A one-dimensional cluster A₂B₂ with contact forces

The real line holds two bosons A of mass 5 and two bosons B of mass 3. H = Σpᵢ²/2mᵢ + Σgᵢⱼδ(xᵢ − xⱼ) over six pairs (ħ = 1), where g(AA) = −1, g(AB) = −2 and g(BB) = −1. Is A₂B₂ stable, and where is the bottom E of its spectrum?

Decimal bounds, including those on the margin of stability, are rounded outwards (lower ones down, upper ones up). Percentages come from the printed bounds.

A pair of reduced mass μ has the cusp exp(−κ|x|), with κ = −μg: κ(AA) = 1 × 5/2 = 5/2, κ(AB) = 2 × 15/8 = 15/4 and κ(BB) = 1 × 3/2 = 3/2. So A₂ is bound at −½ × 5/2 × 1 = −5/4, AB is bound at −½ × 15/4 × 2 = −15/4 and B₂ is bound at −½ × 3/2 × 1 = −3/4.

Hall–Post: the internal kinetic energy is the sum of the pairs' relative ones with weights (mᵢ + mⱼ)/16, and each weight divides that pair's energy. That gives E ≥ −(5/4)/(5/8) − 4 × (15/4)/(1/2) − (3/4)/(3/8) = −34.

Barta: E is at least the least Hψ/ψ of any positive ψ. The product ψ of the six cusps cancels every δ, and decays in each gap at the rate a = Σκ of the pairs spanning it. With vᵢ = −∂ᵢ ln ψ/mᵢ, the four orderings up to reflection have
ordering | a | v | Hψ/ψ = −Σ½mv² | probability
AABB | 10, 15, 9 | −2, −1, 2, 3 | −10 − 5/2 − 6 − 27/2 = −32 | 138/499
ABAB | 10, 23/2, 9 | −2, −1/2, 1/2, 3 | −10 − 3/8 − 5/8 − 27/2 = −49/2 | 180/499
ABBA | 10, 23/2, 10 | −2, −1/2, 1/2, 2 | −10 − 3/8 − 3/8 − 10 = −83/4 | 81/499
BAAB | 9, 23/2, 9 | −3, −1/2, 1/2, 3 | −27/2 − 5/8 − 5/8 − 27/2 = −113/4 | 100/499
The least value, in AABB, proves E ≥ −32. The probabilities go as 1/Πa, halved for ABBA and BAAB with no separate mirror image, and averaging gives E ≤ −53327/1996 ≤ −26.7169.

The v need not be a gradient. Squaring ∂ᵢ + mᵢvᵢ proves E ≥ −max Σ½mv² whenever the separation speeds of two neighbours, before and after their exchange, add up to at least −2g: 2 for AA, 4 for AB and 2 for BB. The optimum rounds to this, with v reversed and negated in mirror images.
ordering | v | Σ½mv²
AABB | −1.87, −0.87, 1.78, 2.78 | 26.9797
ABAB | −2.17, −0.6, 0.75, 2.96 | 26.8609
ABBA | −2.29, −0.5, 0.5, 2.29 | 26.9705
BAAB | −2.93, −0.5, 0.5, 2.93 | 27.0047
In ABAB, for instance, AB has 1.57 + 2.43 = 4 with BAAB, BA has 1.35 + 2.65 = 4 with AABB and AB has 2.21 + 1.79 = 4 with ABBA. Hence E ≥ −27.0047.

For an upper bound, let the rate in a gap depend freely on the two groups that it separates: a = 10.4 for A–AB₂, 8.8 for B–A₂B, 14.4 for A₂–B₂ and 12 for AB–AB.
ordering | probability | v | Σ½mv² | contacts Σga
AABB | 0.2927 | −2.08, −0.8, 28/15, 44/15 | 30.55 | −10.4 − 28.8 − 8.8 = −48
ABAB | 0.3512 | −2.08, −8/15, 0.64, 44/15 | 25.17 | −20.8 − 24 − 17.6 = −62.4
ABBA | 0.1486 | −2.08, −8/15, 8/15, 2.08 | 22.49 | −20.8 − 12 − 20.8 = −53.6
BAAB | 0.2075 | −44/15, −0.64, 0.64, 44/15 | 27.86 | −17.6 − 12 − 17.6 = −47.2
The unrounded entries give E ≤ −26.8182, and sums of 3, 8 and 24 such functions, with identical particles told apart and then symmetrized, give −26.8404, −26.8647 and −26.8685 (1.1 s).

Against E ≤ −26.8685, relative gaps are 27% for Hall–Post, 19% for Barta and 0.28% for the unrounded v, whose bound is −26.9433 (10 ms). Uncertified, the optimum's multipliers (and the trial state) give probability 0.341 (0.351) to ABAB, 0.316 (0.302) to AABB and 0.211 (0.206) to BAAB, the trial state's three likeliest orderings, while ⟨δ⟩ is 5.33 (5.45) for AA, 5.53 (5.49) for AB and 4.35 (4.34) for BB.

The same bound on the fragments gives thresholds of at least −11.5139 for B + A₂B, at least −10.3031 for A + AB₂, −15/2 for AB + AB and −2 for A₂ + B₂. So A₂B₂ is stable, by at least 15.3546, or about 57% of |E|.